A ground-state bootstrap for a spin-½ chain of period two with ZIZ, XX and Z terms

Each cell n ∈ ℤ has two spins ½, with Pauli matrices (Xₙ, Yₙ, Zₙ) and (X′ₙ, Y′ₙ, Z′ₙ), and

H = Σₙ [Z′ₙZ′ₙ₊₁ + X′ₙXₙ₊₁ + 0.5 Z′ₙ].

Without a trial state, bound ⟨Z′ₙZ′ₙ₊₁⟩ and the energy per cell, e, in every translation-invariant ground state.

Bounds are rounded outwards (lower ones down, upper ones up). Widths and percentages come from the printed bounds.

A ground state is stationary and no local operator A can lower its energy, so ⟨[H, A]⟩ = 0 and ⟨A†[H, A]⟩ ≥ 0. For example,

[H, Xₙ] = 0,
[H, Zₙ] = 2i(−X′ₙ₋₁Yₙ),
[H, X′ₙ] = 2i(0.5Y′ₙ + Z′ₙ₋₁Y′ₙ + Y′ₙZ′ₙ₊₁),
[H, Z′ₙ] = 2i(−Y′ₙXₙ₊₁).

A semidefinite program over locally translation-invariant density matrices on five spins (ordered 1, 1′, 2, …) gives only ⟨Z′ₙZ′ₙ₊₁⟩ ≥ −1. Each line adds one equation, or the real part of one inequality, rescaled and with its strings translated to the origin. It was picked for its gain and brevity, from up to 12 violated ones tried at that step. Its value at the previous optimum and the program's new bound follow. Any last steps that gained almost nothing are left out.
- A = Y′₁ − 2iZ′₁X₂: ⟨Z′₁ + 10X′₁X₂ + 4Z′₁Z′₂⟩ ≤ −8 (was −4.00), and now ⟨Z′ₙZ′ₙ₊₁⟩ ≥ −0.898.
- A = Y′₁X₂: ⟨2Z′₁ − X′₁X₂ − 2X′₁X₂Z′₂ − 2Z′₁X′₂X₃⟩ = 0 (was 0.40), and now ⟨Z′ₙZ′ₙ₊₁⟩ ≥ −0.893.

Starting afresh from ⟨Z′ₙZ′ₙ₊₁⟩ ≤ 1:
- A = Z′₁ + iY′₁X₂: ⟨Z′₁ + 4X′₁X₂ + 4Z′₁Z′₂⟩ ≤ −4 (was 4.00), and now ⟨Z′ₙZ′ₙ₊₁⟩ ≤ 0.031.
- A = Y′₁X₂: ⟨2Z′₁ − X′₁X₂ − 2X′₁X₂Z′₂ − 2Z′₁X′₂X₃⟩ = 0 (was −0.41), and now ⟨Z′ₙZ′ₙ₊₁⟩ ≤ 0.028.

Starting afresh from e ≤ 1.717:
- A = X′₁ − 2iY′₁ − 2Z′₁X₂: ⟨25Z′₁ + 18X′₁X₂ + 20Z′₁Z′₂ + 4X′₁X₂Z′₂ + 4Z′₁X′₂X₃⟩ ≤ −20 (was 48.86), and now e ≤ −0.722.
- A = Y′₁ − 2iZ′₁X₂: ⟨Z′₁ + 10X′₁X₂ + 4Z′₁Z′₂⟩ ≤ −8 (was −2.74), and now e ≤ −0.878.
- A = Z′₁ + X′₁X₂ + iY′₁X₂: ⟨8Z′₁ − 3X′₁X₂ − 8Z′₁Z′₂ + 2X′₁X₂Z′₂ + 2Z′₁X′₂X₃⟩ ≥ 2 (was −1.64), and now e ≤ −0.938.

The state may be averaged over complex conjugation and over the Pauli strings that commute with H, which settles many equations. With the remaining ones that fit the window (for single strings A within it), and the inequalities of all A on k adjacent spins, the bounds are as follows. Widths are those of e, relative to the estimate |e| ≈ 1.29241 from the trial state below.

spins | k | equations | ⟨Z′ₙZ′ₙ₊₁⟩ | e | width / |e| | time
4 | 1 | 0 | −1 to 0.071 | −1.430 to −0.062 | 106% | 0.05 s
5 | 2 | 1 | −0.880 to 0.028 | −1.430 to −1.041 | 30% | 0.08 s
6 | 3 | 3 | −0.733 to −0.196 | −1.3506 to −1.118 | 18% | 0.2 s
7 | 4 | 6 | −0.727 to −0.221 | −1.3440 to −1.154 | 15% | 0.5 s

A matrix-product state of bond dimension 32 has ⟨Z′ₙZ′ₙ₊₁⟩ = −0.5603 and proves e ≤ −1.29241. On seven spins:

conditions | ⟨Z′ₙZ′ₙ₊₁⟩
equations only | −0.900 to 0.848
equations, k = 1 | −0.900 to 0.068
equations, k = 2 | −0.749 to −0.123
equations, k = 3 | −0.730 to −0.197
equations, k = 4 | −0.727 to −0.221
e ≤ −1.29241 only | −0.855 to −0.344
equations, k = 4, e ≤ −1.29241 | −0.722 to −0.465

On seven spins positivity alone gives e ≥ −1.3506, and commutators raise that to −1.3440, closing about 11% of its gap to −1.29241. Without a trial state, the best bounds are −0.727 ≤ ⟨Z′ₙZ′ₙ₊₁⟩ ≤ −0.221 and −1.3440 ≤ e ≤ −1.154. They come from the first table's row for seven spins. The programs' certificates are not printed.